Glauber dynamics of the Ising ferromagnet in a field on the triangular lattice with a site on every edge

Every site of the triangular lattice with a site on every edge (each corner site has 6 neighbours; each edge site has 2 neighbours) has a spin + or −. A configuration's weight has a factor 2 per bond with equal spins and 3 per +. At rate 1 each site is redrawn given the rest. Bound the generator's least nonzero decay rate Δ, for all large periodic systems whose sides are multiples of 6 cells.

All bounds and ranges are rounded outwards (lower limits down, upper ones up). The percentage width comes from the printed bounds.

Dobrushin's bound. A one-site difference between two coupled copies heals at rate 1. It spreads to a neighbour no faster than its influence, the total variation by which it changes that neighbour's law. So Δ ≥ 1 − Σ influence. Throughout, outside neighbours are treated as independent, even if shared or adjacent, which only adds cases. A site's law, as one neighbour (the partner) changes, with one row for each value of its odds:
other neighbours | odds +:− without the partner | P(+) if the partner is +, − | influence
corner site:
+++++ | 96:1 | 192/193, 48/49 | 144/9457
++++− | 24:1 | 48/49, 12/13 | 36/637
+++−− | 6:1 | 12/13, 3/4 | 9/52
++−−− | 3:2 | 3/4, 3/7 | 9/28
+−−−− | 3:8 | 3/7, 3/19 | 36/133
−−−−− | 3:32 | 3/19, 3/67 | 144/1273
edge site:
+ | 6:1 | 12/13, 3/4 | 9/52
− | 3:2 | 3/4, 3/7 | 9/28
Here weighting corner and edge sites 7:4 multiplies each term by the neighbour's weight over the site's, and 1 − max((24/7)·9/28, (7/2)·9/28) is −1/8, so it fails.

Pairs. Minus the generator is a sum H of projectors hₓ = 1 − (conditional average over site x), which commute unless adjacent, so H² ≥ H + Σ{h,h′} over bonds. Also {h,h′} ≥ −c(th + h′/t) for any t > 0, with c the two sites' maximal correlation given the rest. The largest distinct values:
their odds without each other | joint weights | c²
3:2, 3:2 | [[9,3], [3,4]] | 27²/(12·7·12·7) = 81/784
So the largest c equals the largest influence, and this gains nothing on Dobrushin.

The coefficient of h may depend on the other sites, which h leaves alone. An exact check shows {h,h′} + ah + a′h′ ≥ 0 with these a, listed by the site's odds without its partner, for partner +, −:
corner site: 96:1 → 0.135, −0.08; 24:1 → 0.179, −0.076; 6:1 → 0.241, −0.024; 3:2 → 0.295, 0.082; 3:8 → 0.242, 0.141; 3:32 → 0.109, 0.135
edge site: 6:1 → 0.405, 0.165; 3:2 → 0.646, 0.405
Over its bonds, a site's a add up, for example, to −0.08 + 5·0.179 = 0.815 amid +++++− (corner); −2·0.076 + 4·0.241 = 0.812 amid ++++−− (corner); −3·0.024 + 3·0.295 = 0.813 amid +++−−− (corner); 4·0.082 + 2·0.242 = 0.812 amid ++−−−− (corner); 2·0.405 = 0.81 amid ++ (edge); 0.165 + 0.646 = 0.811 amid +− (edge); 2·0.405 = 0.81 amid −− (edge). The largest possible sum is 0.815, so Δ ≥ 0.185.

Clusters. A semidefinite program shares the products in H² among the bonds and the connected sets of k sites, so that each set's Σb{h,h′} + Σah is ≥ 0 for every boundary. Then Δ ≥ 1 − Σa, summed over the sets that contain a site.
k | shapes | boundary cases | Δ ≥ (each a constant) | Δ ≥ (each a depends on the neighbours) | unknowns in the latter | seconds
2 | 1 | 12 | fails (≈ −0.11) | 0.190 | 16 | 0.02
3 | 2 | 48 | 0.0567 | 0.307 | 54 | 0.08
4 | 2 | 88 | 0.0622 | 0.349 | 84 | 0.7
5 | 4 | 259 | 0.0741 | 0.400 | 158 | 14
Without the positive products of non-neighbours, k = 5 gives 0.224.

Upper bound. Δ ≤ ⟨H²⟩/⟨H⟩ for any test function. Take Σεₓuₓ, with u = 1, −1 on +, − and ε of one sign, of size 3:1 on corner and edge sites. With dₓ = hₓuₓ, the ratio is 1 + 2Σ_bonds Re(ε*ε′)⟨dd′⟩/Σ_sites |ε|²⟨d²⟩. Each average lies between its extremes over all boundary conditions of a surrounding patch:
patch | ⟨d²⟩ corner | ⟨d²⟩ edge | ⟨dd′⟩ | Δ ≤
8 sites (0.02 s) | 0.065 to 0.296 | 0.295 to 0.723 | −0.0902 to −0.0113 | 0.916
10 sites (0.02 s) | 0.065 to 0.282 | 0.296 to 0.585 | −0.0737 to −0.0114 | 0.905
14 sites (0.03 s) | 0.065 to 0.248 | 0.3 to 0.366 | −0.045 to −0.0115 | 0.876
20 sites (1 s) | 0.066 to 0.145 | 0.3 to 0.352 | −0.0318 to −0.0117 | 0.822
Per cell, the last is 1 + (−36·0.0117)/(9·0.145 + 3·0.352). So 0.400 ≤ Δ ≤ 0.822, a width of 51% of the upper bound.